A particle in a wavy disc with the harmonics 3 and 4

A hard wall follows (1.5ρ cos t, ρ sin t), with ρ = 1 + 0.1 cos 3t − 0.1 cos 4t. Bound the lowest eigenvalue λ of the continuum −∇² inside.

Bounds, including those on the sums u and v, are rounded outwards (lower ones down, upper ones up). Percentages come from the printed bounds.

The area is 1.515π, so Faber–Krahn gives λ ≥ 3.817. In polar coordinates, these two sums solve −∇²ψ = k²ψ exactly, for k = 2.03 and 2.19:

u = J₀(2.03r) − 0.16 J₁(2.03r) cos θ + 0.79 J₂(2.03r) cos 2θ + 0.45 J₃(2.03r) cos 3θ − 1.4 J₄(2.03r) cos 4θ
v = J₀(2.19r) + 0.01 J₁(2.19r) cos θ + 0.69 J₂(2.19r) cos 2θ + 0.51 J₃(2.19r) cos 3θ − 1.1 J₄(2.19r) cos 4θ

Along the part of the wall that symmetry doesn't repeat, with each term rounded to three decimals and left out if that gives zero:

t | r, θ | u on the wall | v on the wall
0° | 1.500, 0.0° | −0.275 − 0.052 + 0.384 + 0.143 − 0.193 = 0.007 | −0.341 + 0.002 + 0.331 + 0.182 − 0.189 = −0.015
15° | 1.502, 10.1° | −0.276 − 0.050 + 0.361 + 0.123 − 0.148 = 0.010 | −0.342 + 0.002 + 0.310 + 0.157 − 0.145 = −0.018
30° | 1.462, 21.1° | −0.249 − 0.052 + 0.285 + 0.062 − 0.018 = 0.028 | −0.320 + 0.002 + 0.248 + 0.079 − 0.018 = −0.009
45° | 1.312, 33.7° | −0.126 − 0.060 + 0.142 − 0.021 + 0.090 = 0.025 | −0.214 + 0.003 + 0.128 − 0.028 + 0.090 = −0.021
60° | 1.088, 49.1° | 0.105 − 0.058 − 0.045 − 0.062 + 0.065 = 0.005 | 0.011 + 0.003 − 0.042 − 0.084 + 0.066 = −0.046
75° | 0.915, 68.1° | 0.306 − 0.035 − 0.183 − 0.044 − 0.002 = 0.042 | 0.221 + 0.002 − 0.176 − 0.060 − 0.002 = −0.015
90° | 0.900, 90.0° | 0.324 − 0.247 − 0.034 = 0.043 | 0.241 − 0.239 − 0.035 = −0.033
105° | 1.063, 111.9° | 0.134 + 0.034 − 0.220 + 0.064 − 0.003 = 0.009 | 0.041 − 0.002 − 0.209 + 0.086 − 0.003 = −0.087
120° | 1.317, 130.9° | −0.131 + 0.047 − 0.053 + 0.094 + 0.124 = 0.081 | −0.219 − 0.002 − 0.048 + 0.124 + 0.124 = −0.021
135° | 1.492, 146.3° | −0.270 + 0.044 + 0.148 + 0.027 + 0.134 = 0.083 | −0.337 − 0.002 + 0.127 + 0.035 + 0.131 = −0.046
150° | 1.462, 158.9° | −0.249 + 0.052 + 0.285 − 0.062 − 0.018 = 0.008 | −0.320 − 0.002 + 0.248 − 0.079 − 0.018 = −0.171
165° | 1.294, 169.9° | −0.109 + 0.073 + 0.342 − 0.093 − 0.093 = 0.120 | −0.199 − 0.004 + 0.311 − 0.123 − 0.093 = −0.108
180° | 1.200, 180.0° | −0.016 + 0.082 + 0.345 − 0.092 − 0.095 = 0.224 | −0.110 − 0.005 + 0.319 − 0.123 − 0.096 = −0.015

A fine grid with a bound on the second derivative proves u ≥ 0.0042 and v ≤ −0.0041 on the whole wall. As v(0) = 1, a nodal domain of v lies inside, so λ ≤ 2.19² = 4.7961. If u were negative somewhere inside, that nodal domain would have the level 2.03², and so by Faber–Krahn an area of at least 1.403π. For r ≤ 0.35, |Jₘ(x)| ≤ (x/2)ᵐ/m! gives u ≥ J₀(0.7105) − 0.111 > 0. The remaining area 1.3925π is too small. So u is positive, and by Barta λ ≥ 2.03² = 4.1209. Linear programs for the coefficients, which must leave a margin for the gaps in the grid, give:

highest order | lower | upper | gap/upper | time
0 | 2.54 | 7.41 | 66% | 0.2 s
1 | 2.55 | 7.15 | 64% | 0.4 s
2 | 3.54 | 5.64 | 37% | 0.5 s
4 | 4.16 | 4.73 | 12% | 0.6 s
7 | 4.27 | 4.62 | 7.6% | 0.8 s
11 | 4.37 | 4.53 | 3.5% | 1.3 s
17 | 4.407 | 4.495 | 2.0% | 1.8 s

The best lower bound, 4.407, beats Faber–Krahn by 15%.